A wire network of eight cells at flux 3/8 per square

1 1 · 2 · ·
· 1 3 2 2 4
5 6 · 7 · ·
8 6 · · · ·
8 · · · · ·

Equal digits mark the unit squares of one cell, and thin wires follow the cells' outlines. With f = 3/8 flux quanta per square, bound the lowest eigenvalue λ of (−i d/ds − a)², where a is the vector potential along a wire and junctions are Kirchhoff. In a superconductor, λ sets the Little–Parks shift of Tc.

Bounds are rounded outwards (lower ones down, upper ones up). Percentages come from the printed bounds.

From the picture's lower left corner, the junctions are at A(2, 4), B(3, 4), C(5, 4), D(1, 3), E(2, 3), F(3, 3), G(4, 3), H(5, 3), I(0, 2), J(1, 2), K(1, 1). A ring of length P whose flux is δ from an integer costs at least (2πδ/P)². Share out each wire's kinetic energy among rings:

cells enclosed | wires | P | flux | level | share | share×level ≥
1 | AD AE DE | 8 | 9/8 | π²/1024 | 1/12 | 0.0008
3 | AB AE BF EF | 4 | 3/8 | 9π²/256 | 1/6 | 0.0578
4 | CH CH′ | 4 | 3/8 | 9π²/256 | 1/6 | 0.0578
5 | DI DJ IJ | 4 | 3/8 | 9π²/256 | 1/6 | 0.0578
6 | DE DJ EK JK | 6 | 3/4 | π²/144 | 1/4 | 0.0171
7 | FG FG′ | 4 | 3/8 | 9π²/256 | 1/12 | 0.0289
8 | IJ IK JK | 6 | 3/4 | π²/144 | 5/12 | 0.0285
1, 3 | AB AD BF DE EF | 10 | 3/2 | π²/100 | 5/12 | 0.0411
2, 3 | AB AE BC CH EF FG GH | 10 | 3/2 | π²/100 | 1/12 | 0.0082
2, 4 | BC BF CH′ FG GH | 10 | 3/2 | π²/100 | 1/6 | 0.0164
2, 7 | BC BF CH FG′ GH | 10 | 3/2 | π²/100 | 1/4 | 0.0246
5, 8 | DI DJ IK JK | 8 | 9/8 | π²/1024 | 1/12 | 0.0008
6, 8 | DE DJ EK IJ IK | 10 | 3/2 | π²/100 | 1/4 | 0.0246
1, 5, 6 | AD AE DI EK IJ JK | 14 | 9/4 | π²/784 | 1/12 | 0.0010
1, 6, 8 | AD AE DJ EK IJ IK | 16 | 21/8 | 9π²/4096 | 1/12 | 0.0018
1, 2, 3, 6 | AB AD BC CH DJ EF EK FG GH JK | 20 | 27/8 | 9π²/6400 | 1/6 | 0.0023
1, 2, 3, 5, 6, 8 | AB AD BC CH DI EF EK FG GH IK | 24 | 9/2 | π²/576 | 1/6 | 0.0028

No wire's shares may exceed 1 in all, and each wire collects share×level from every ring through it. The phase θ is for later.

wire | cells beside it | ℓ | θ = 2πf∫x dy | share used | cost per probability
AB | 3 | 1 | 0 | 1 | 0.0578 + 0.0411 + 0.0082 + 0.0023 + 0.0028 = 0.1122
AD | 1 | 6 | 3π/4 | 1 | 0.0008 + 0.0411 + 0.0010 + 0.0018 + 0.0023 + 0.0028 = 0.0498
AE | 1, 3 | 1 | −3π/2 | 1/2 | 0.0008 + 0.0578 + 0.0082 + 0.0010 + 0.0018 = 0.0696
BC | 2 | 4 | −3π/4 | 5/6 | 0.0082 + 0.0164 + 0.0246 + 0.0023 + 0.0028 = 0.0543
BF | 2, 3 | 1 | −9π/4 | 1 | 0.0578 + 0.0411 + 0.0164 + 0.0246 = 0.1399
CH | 2, 4 | 1 | −15π/4 | 5/6 | 0.0578 + 0.0082 + 0.0246 + 0.0023 + 0.0028 = 0.0957
CH′ | 4 | 3 | −9π/2 | 1/3 | 0.0578 + 0.0164 = 0.0742
DE | 1, 6 | 1 | 0 | 1 | 0.0008 + 0.0171 + 0.0411 + 0.0246 = 0.0836
DI | 5 | 2 | 0 | 1/2 | 0.0578 + 0.0008 + 0.0010 + 0.0028 = 0.0624
DJ | 5, 6 | 1 | −3π/4 | 1 | 0.0578 + 0.0171 + 0.0008 + 0.0246 + 0.0018 + 0.0023 = 0.1044
EF | 3 | 1 | 0 | 1 | 0.0578 + 0.0411 + 0.0082 + 0.0023 + 0.0028 = 0.1122
EK | 6 | 3 | −3π | 1 | 0.0171 + 0.0246 + 0.0010 + 0.0018 + 0.0023 + 0.0028 = 0.0496
FG | 2, 7 | 1 | 0 | 2/3 | 0.0289 + 0.0082 + 0.0164 + 0.0023 + 0.0028 = 0.0586
FG′ | 7 | 3 | 3π/4 | 1/3 | 0.0289 + 0.0246 = 0.0535
GH | 2 | 1 | 0 | 5/6 | 0.0082 + 0.0164 + 0.0246 + 0.0023 + 0.0028 = 0.0543
IJ | 5, 8 | 1 | 0 | 1 | 0.0578 + 0.0285 + 0.0246 + 0.0010 + 0.0018 = 0.1137
IK | 8 | 4 | 3π/4 | 1 | 0.0285 + 0.0008 + 0.0246 + 0.0018 + 0.0028 = 0.0585
JK | 6, 8 | 1 | −3π/4 | 1 | 0.0171 + 0.0285 + 0.0008 + 0.0010 + 0.0023 = 0.0497

The cheapest wire bounds the whole, so λ ≥ 0.0496, set by EK. From above, London's trial state has constant modulus. If its phase winds (1, 1, 0, 0, 0, 1, 0, 1) times around the cells, its loop currents 2πj obey Kirchhoff's equations, with lengths as resistances and winding − flux as the source:

8j₁ − j₃ − j₆ = 1 − 9/8
8j₂ − j₃ − j₄ − j₇ = 1 − 9/8
−j₁ − j₂ + 4j₃ = −3/8
−j₂ + 4j₄ = −3/8
4j₅ − j₆ − j₈ = −3/8
−j₁ − j₅ + 6j₆ − j₈ = 1 − 3/4
−j₂ + 4j₇ = −3/8
−j₅ − j₆ + 6j₈ = 1 − 3/4

Thus j ≈ (−0.0262, −0.0569, −0.1145, −0.1080, −0.0778, 0.0299, −0.1080, 0.0337), and Σj×(right side) ≈ 0.1794. Times 4π², over the total length 36, this gives λ ≤ 0.1968. The windings (1, 2, 0, 0, 0, 1, 0, 1) give the next-lowest value, 0.2234.

Solving on each wire gives an exact count. The levels below k² number Σ⌊kℓ/π⌋ plus the negative pivots of the Hermitian matrix with diagonal Σ cot kℓ and off-diagonals −Σexp(iθ)/sin kℓ.

Here every kℓ is below π, so only the pivots count.

k | pivots, A to K | count
0.3417 | 5.10, 4.09, 3.37, 5.97, 4.17, 5.71, 5.30, 2.95, 3.56, 4.56, 0.00024 | 0
0.3418 | 5.10, 4.08, 3.37, 5.96, 4.16, 5.70, 5.29, 2.94, 3.56, 4.56, −0.0046 | 1

The count gives 0.116758 ≤ λ ≤ 0.116828. The rings reach 42% of that upper bound, and London's exceeds it by 68%.

The three methods at this and other fields:

flux f | rings' bound, best shares | λ | London's bound | windings
1/16 | 0.0187 | 0.0304 to 0.0305 | 0.0308 | (0, 0, 0, 0, 0, 0, 0, 0)
1/8 | 0.0544 | 0.107 to 0.108 | 0.124 | (0, 0, 0, 0, 0, 0, 0, 0)
3/16 | 0.0540 | 0.106 to 0.107 | 0.151 | (1, 1, 0, 0, 0, 0, 0, 1)
1/4 | 0.0446 | 0.101 to 0.102 | 0.151 | (1, 1, 0, 0, 0, 0, 0, 1)
3/8 | 0.0530 | 0.116758 to 0.116828 | 0.197 | (1, 1, 0, 0, 0, 1, 0, 1)
1/2 | 0.0932 | 0.145 to 0.146 | 0.303 | (2, 2, 0, 0, 0, 1, 0, 1)